Three proposed lower bounds for 7 spin-polarized electrons in a 2D trap

In the 2D continuum and in oscillator units, 7 spin-polarized electrons have H = Σ (pᵢ² + rᵢ²)/2 + Σ 6/rᵢⱼ, with 21 pairs. E is the lowest energy.
Test these claims.
(a) Keep 0.2 of the trap with the kinetic energy, which scales the energy without repulsion, 18, and 0.8 with the repulsion, for a classical minimum: E ≥ 18·√0.2 + 0.8^(1/3)·189/42^(1/3).
(b) The oscillator shells give at least 18, and by convexity the classical potential energy is at least 189/42^(1/3), so E ≥ 18 + 189/42^(1/3).
(c) Use 1/r ≥ 3/(2·3.8) − r²/(2·3.8³). Each electron's 6 partners reduce its spring constant by 36/3.8³, and the terms rᵢ·rⱼ average to zero, so E ≥ 18·√(1 − 36/3.8³) + 189/3.8.

Final and intermediate bounds are rounded outwards (lower ones down, upper ones up) unless marked otherwise, with their coefficients rounded in the safe direction. Gaps come from the printed bounds.

1. A determinant. Fill the unit oscillator's orbitals, labelled by right and left circular quanta: (0,0) (1,0) (0,1) (2,0) (1,1) (0,2) (3,0) for all spins parallel. The pair distribution follows from the form factors ⟨a|e^(ik·r)|b⟩, quoted without e^(−x/2), where x = k²/2. Each mode contributes the Laguerre polynomial Lₙ(y) on the diagonal, and the squared modulus (m!/n!)y^(n−m)[Lₘ^(n−m)(y)]² between m < n quanta, with y = x/2.
The diagonal form factors sum to 7 − 11x/2 + 7x²/8 − x³/48, whose square is 49 − 77x + 85x²/2 − 119x³/12 + 191x⁴/192 − 7x⁵/192 + x⁶/2304.
Exchange removes the sum of all squared moduli, 7 + 19x²/4 − x³ + 47x⁴/192 + x⁵/192 + x⁶/2304.
Halving the rest, Σ⟨e^(ik·rᵢⱼ)⟩ = (21 − 77x/2 + 151x²/8 − 107x³/24 + 3x⁴/8 − x⁵/48)e^(−x). By Fourier transformation, xʲe^(−x) adds to ⟨rˢ⟩ the Gaussian's value times (−s/2)(1 − s/2)…(j − 1 − s/2).
In Σ⟨1/rᵢⱼ⟩ the powers of x count as 1, 1/2, 3/4, 15/8, … times √(π/2), which gives (21 − 77/4 + 453/32 − 535/64 + 315/128 − 315/512)·√(π/2) ≤ 11.772.
No particle can lose a quantum, so the centre of mass is in its ground state, and the relative motion has the oscillator energy 11 + 6 = 17, half of it kinetic.

2. The upper bound. Stretching only the relative coordinates by t gives ⟨H⟩ ≤ 1 + 17/(2t²) + 17t²/2 + 70.632/t. At t = 1.7, E ≤ 70.06.

3. A bound that holds. 1/r is convex in r², so 1/r ≥ 3/(2d) − r²/(2d³) for any d > 0, which leaves a solvable oscillator. The sum of rᵢⱼ² is the particle number times the sum of squared distances from the centre of mass, so only the relative modes soften, to a frequency Ω. Here Ω² = 1 − 42/d³ and the constant is 189/d. Filling shells, the relative modes give at least 17Ω. At and near the optimized d:
d = 3.7: Ω = √(1 − 42/3.7³) ≥ 0.4133 and E ≥ 1 + 17·0.4133 + 189/3.7 ≥ 59.10
d = 4.6: Ω = √(1 − 42/4.6³) ≥ 0.7539 and E ≥ 1 + 17·0.7539 + 189/4.6 ≥ 54.90

4. The claims.
(a) comes to 58.52 (rounded down), and is sound. The trap is at least Σ rᵢⱼ²/14, and each of the 21 terms 0.8r²/14 + 6/r is bounded by its own minimum.
(b) comes to 72.37 (rounded down), and is false: the trial state lies at least 2.31 below it. Both numbers use the whole trap.
(c) comes to about 60.29, which the bounds here don't decide. The argument fails. Σ rᵢ·rⱼ over pairs can be as low as −Σ rᵢ²/2, which replaces 6 by 7 for the relative modes.

Result: 59.10 ≤ E ≤ 70.06. Relative to the trial energy's rise above the free level, 70.06 − 18 = 52.06, the gaps are 21.1% (tangent) and 22.2% (claim (a)).